Density-matrix bounds for AsO₂ as the As–O1 bond stretches, (5e, 5o)

The model geometry is C2v, with these bond lengths in Å: each As–O 1.63. Angle: O1–As–O2 126°. From there As–O1 is set to r = 1.63, 2, 2.4, 2.8, 3.3 and 4.1 Å, the pieces moving rigidly. At each point H is the Coulomb Hamiltonian of 5 electrons in the 5 natural orbitals of a ²A′ CASSCF/cc-pVDZ solution, with 22 inner orbitals (17 a′, 5 a″) kept full. This finite model is defined by its integrals in double precision, and its lower bounds say nothing about the continuum.

Orbitals at 1.63 Å (Cs labels; main atomic weights):
1 (a′): σ(As–O1); O1 2p 69%, As 4p 18%
2 (a″): π(As–O2); O2 2p 71%, As 4p 25%
3 (a′): O1 2p
4 (a″): π*(As–O2); As 4p 60%, O2 2p 28%
5 (a′): σ*(As–O1); As 4p 41%, O1 2p 13%, non-valence 25%

E(r) is H's lowest doublet eigenvalue, in millihartree (mEh) from −2383.785 hartree. The correlation energy will mean its depth below Φ, the high-spin determinant of these orbitals with most weight in that state. How do the lower bounds hold up along this path, and what do they prove about its shape?

Energy bounds are rounded outwards (lower ones down, upper ones up). The gaps and percentages that follow come from the printed numbers, and are rounded up where marked ≤.

⟨H⟩ is linear in the one- and two-electron density matrices (the moments), so its minimum under conditions that every state obeys is a lower bound, here certified in interval arithmetic. The minimizing moments are called the optimum. With annihilators a, occupations n = a†a and their total N, ⟨B†B⟩ ≥ 0 for any linear combination B of monomials aa (D), a†a† (Q) or a†a (G). For aaa (T1) or a†aa (T2), the three-electron terms cancel in ⟨B†B + BB†⟩ ≥ 0. With S_z = S = 1/2, the sum rules are ⟨X(N↑ − 3)⟩ = ⟨X(N↓ − 2)⟩ = ⟨XS₊⟩ = 0 for X = 1 or a†a.

Full CI gives the trial state Ψ (²A′), which is numerically exact, so the gaps below are the lower bounds' own slack.
r | natural occupations | weight of Φ | correlation energy | E ≤
1.63 Å | 1.98 1.91 1.00 0.09 0.02 | 0.94 | 54.0 | −54.013
2 Å | 1.94 1.88 1.00 0.12 0.06 | 0.91 | 72.6 | −65.727
2.4 Å | 1.86 1.77 1.00 0.23 0.14 | 0.81 | 109 | −37.970
2.8 Å | 1.85 1.48 1.00 0.52 0.15 | 0.63 | 164 | −23.109
3.3 Å | 1.85 1.22 1.00 0.78 0.15 | 0.47 | 225 | −17.747
4.1 Å | 1.85 1.06 1.00 0.94 0.15 | 0.38 | 283 | −15.983
At 3.3 Å and 4.1 Å, Φ is a poor reference. It may lie well above the Hartree–Fock determinant, which would make the relative gaps there look smaller.

Lower bounds, with each gap as a share of the correlation energy:
r | DQ | DQG | DQG+T1 | DQG+T1+T2
1.63 Å | −119.0 (120%) | −54.473 (0.85%) | −54.049 (0.067%) | −54.015 (≤ 0.0038%)
2 Å | −328 (361%) | −66.372 (0.89%) | −65.789 (0.085%) | −65.729 (≤ 0.0028%)
2.4 Å | −505 (428%) | −39.462 (1.4%) | −38.029 (0.054%) | −37.975 (0.0046%)
2.8 Å | −596 (349%) | −24.869 (1.1%) | −23.129 (0.012%) | −23.112 (0.0018%)
3.3 Å | −655 (283%) | −19.230 (0.66%) | −17.755 (0.0036%) | −17.749 (≤ 0.00089%)
4.1 Å | −709 (245%) | −17.428 (0.51%) | −15.986 (0.0011%) | −15.984 (≤ 0.00036%)
mean seconds | 0.06 | 0.1 | 0.2 | 0.8

Next is the DQG optimum, uncertified. An eigenvalue is the least value of a condition's mean square over B with coefficients of norm 1 (– if above −10⁻⁵).
r | DQG gap | largest difference from Ψ's occupations | T1 eigenvalue | T2 eigenvalue | gap closed by T1
1.63 Å | 0.460 | 0.0014 | −0.0069 | −0.012 | 92%
2 Å | 0.645 | 0.0028 | −0.016 | −0.033 | 90%
2.4 Å | 1.492 | 0.013 | −0.025 | −0.043 | 96%
2.8 Å | 1.760 | 0.015 | −0.042 | −0.053 | 99%
3.3 Å | 1.483 | 0.011 | −0.049 | −0.059 | 99.5%
4.1 Å | 1.445 | 0.0099 | −0.050 | −0.062 | 99.8%

At 1.63 Å, Ψ has the leading weights |22100⟩ 0.944, |20120⟩ 0.045, |02102⟩ 0.0084 (digits are occupations of that point's natural orbitals, in order). The DQG optimum violates T2, for example on orbitals 1 [σ(As–O1)], 2 [π(As–O2)] and 4 [π*(As–O2)]. Take B₁ = a†₁↑a₄↓a₄↑ and B₂ = a†₁↑a₂↓a₂↑ (braces are anticommutators).
rounded mean of | Ψ | DQG
{B₁†, B₁} = (1−n₁↑)n₄↑n₄↓ + n₁↑(1−n₄↑)(1−n₄↓) = n₁↑ − n₁↑n₄↑ − n₁↑n₄↓ + n₄↑n₄↓ | 0.946 | 0.959
{B₂†, B₂} = (1−n₁↑)n₂↑n₂↓ + n₁↑(1−n₂↑)(1−n₂↓) | 0.054 | 0.038
{B₁†, B₂} = [(1−n₁↑) + n₁↑]a†₄↑a†₄↓a₂↓a₂↑ = a†₄↑a†₄↓a₂↓a₂↑ | −0.208 | −0.208
In the last column the cross term's size exceeds the Cauchy–Schwarz limit √(0.959×0.038) = 0.191. For B = B₁ + 4B₂, ⟨B†B + BB†⟩ = 0.959 + 16×0.038 − 8×0.208 = −0.097, against 0.146 in Ψ. Alone, this 2×2 block gives E ≥ −54.436, closing 8.0% of the gap.

That optimum also violates T1, for example on orbitals 2 [π(As–O2)], 4 [π*(As–O2)] and 5 [σ*(As–O1)]. Take B₁ = a₅↑a₄↓a₄↑ and B₂ = a₅↑a₂↓a₂↑.
rounded mean of | Ψ | DQG
{B₁†, B₁} = n₄↑n₄↓n₅↑ + (1−n₄↑)(1−n₄↓)(1−n₅↑) = 1 − n₄↑ − n₄↓ − n₅↑ + n₄↑n₄↓ + n₄↑n₅↑ + n₄↓n₅↑ | 0.945 | 0.959
{B₂†, B₂} = n₂↑n₂↓n₅↑ + (1−n₂↑)(1−n₂↓)(1−n₅↑) | 0.054 | 0.038
{B₁†, B₂} = [n₅↑ + (1−n₅↑)]a†₄↑a†₄↓a₂↓a₂↑ = a†₄↑a†₄↓a₂↓a₂↑ | −0.208 | −0.208
In the last column the cross term's size exceeds the Cauchy–Schwarz limit √(0.959×0.038) = 0.191. For B = B₁ + 4B₂, ⟨B†B + BB†⟩ = 0.959 + 16×0.038 − 8×0.208 = −0.097, against 0.145 in Ψ. Alone, this 2×2 block gives E ≥ −54.437, closing 7.8% of the gap.

At 2.8 Å, where the DQG gap is largest in mEh, Ψ has the leading weights |22100⟩ 0.626, |20120⟩ 0.182, |21110⟩ 0.117. The DQG optimum violates T1, for example on orbitals 1 [π(As–O2)], 2 [σ(As–O1)], 4 [σ*(As–O1)] and 5 [π*(As–O2)]. Take B₁ = a₅↑a₂↓a₁↑ and B₂ = a₅↑a₄↑a₁↓.
rounded mean of | Ψ | DQG
{B₁†, B₁} = n₁↑n₂↓n₅↑ + (1−n₁↑)(1−n₂↓)(1−n₅↑) = 1 − n₁↑ − n₂↓ − n₅↑ + n₁↑n₂↓ + n₁↑n₅↑ + n₂↓n₅↑ | 0.002 | 0.009
{B₂†, B₂} = n₁↓n₄↑n₅↑ + (1−n₁↓)(1−n₄↑)(1−n₅↑) | 0.000 | −0.007
{B₁†, B₂} = [n₅↑ + (1−n₅↑)]a†₁↑a†₂↓a₄↑a₁↓ = a†₁↑a†₂↓a₄↑a₁↓ | 0.000 | −0.023
The last column's −0.007 for B₂ is already impossible, and the cross term makes it worse. For B = B₁ + B₂, ⟨B†B + BB†⟩ = 0.009 − 0.007 − 2×0.023 = −0.044, against 0.002 in Ψ. Alone, this 2×2 block gives E ≥ −24.659, closing 12% of the gap.

That optimum also violates T2, for example on orbitals 1 [π(As–O2)], 2 [σ(As–O1)], 4 [σ*(As–O1)] and 5 [π*(As–O2)]. Take B₁ = a†₄↑a₅↑a₁↑ and B₂ = a†₂↓a₅↑a₁↓.
rounded mean of | Ψ | DQG
{B₁†, B₁} = n₁↑(1−n₄↑)n₅↑ + (1−n₁↑)n₄↑(1−n₅↑) = n₄↑ − n₁↑n₄↑ + n₁↑n₅↑ − n₄↑n₅↑ | 0.002 | 0.007
{B₂†, B₂} = n₁↓(1−n₂↓)n₅↑ + (1−n₁↓)n₂↓(1−n₅↑) | 0.000 | −0.004
{B₁†, B₂} = −[n₅↑ + (1−n₅↑)]a†₁↑a†₂↓a₄↑a₁↓ = −a†₁↑a†₂↓a₄↑a₁↓ | 0.000 | 0.023
The last column's −0.004 for B₂ is already impossible, and the cross term makes it worse. For B = B₁ − B₂, ⟨B†B + BB†⟩ = 0.007 − 0.004 − 2×0.023 = −0.043, against 0.002 in Ψ. Alone, this 2×2 block gives E ≥ −24.670, closing 11% of the gap.

At 4.1 Å, Ψ has the leading weights |22100⟩ 0.376, |20120⟩ 0.317, |21110⟩ 0.227. The DQG optimum violates T2, for example on orbitals 1 [π(As–O2)], 2 [σ(As–O1)], 4 [σ*(As–O1)] and 5 [π*(As–O2)]. Take B₁ = a†₄↑a₅↑a₁↑ and B₂ = a†₂↓a₅↓a₁↑.
rounded mean of | Ψ | DQG
{B₁†, B₁} = n₁↑(1−n₄↑)n₅↑ + (1−n₁↑)n₄↑(1−n₅↑) = n₄↑ − n₁↑n₄↑ + n₁↑n₅↑ − n₄↑n₅↑ | 0.003 | 0.002
{B₂†, B₂} = n₁↑(1−n₂↓)n₅↓ + (1−n₁↑)n₂↓(1−n₅↓) | 0.001 | 0.000
{B₁†, B₂} = −[n₁↑ + (1−n₁↑)]a†₂↓a†₅↑a₅↓a₄↑ = −a†₂↓a†₅↑a₅↓a₄↑ | 0.000 | −0.028
In the last column B₂ has a mean square of about zero, which by Cauchy–Schwarz leaves no room for such a cross term. For B = B₁ + B₂, ⟨B†B + BB†⟩ = 0.002 + 0.000 − 2×0.028 = −0.054, against 0.004 in Ψ. Alone, this 2×2 block, the better of two tried, gives E ≥ −17.013, closing 29% of the gap.

One point's lower bound and another's upper bound enclose E(4.1 Å) − E(2 Å), which the trial energies put at 49.744.
conditions | at least | at most | width over that
DQG | −17.428 − (−65.727) = 48.299 | −15.983 − (−66.372) = 50.389 | 4.2%
DQG+T1 | −15.986 − (−65.727) = 49.741 | −15.983 − (−65.789) = 49.806 | 0.13%
DQG+T1+T2 | −15.984 − (−65.727) = 49.743 | −15.983 − (−65.729) = 49.746 | 0.0060%
DQG proves that 2 Å is the lowest of these points in this orbital space, whereas DQ cannot rule out 1.63 Å, 2.4 Å, 2.8 Å, 3.3 Å or 4.1 Å. That order need not hold for the real molecule.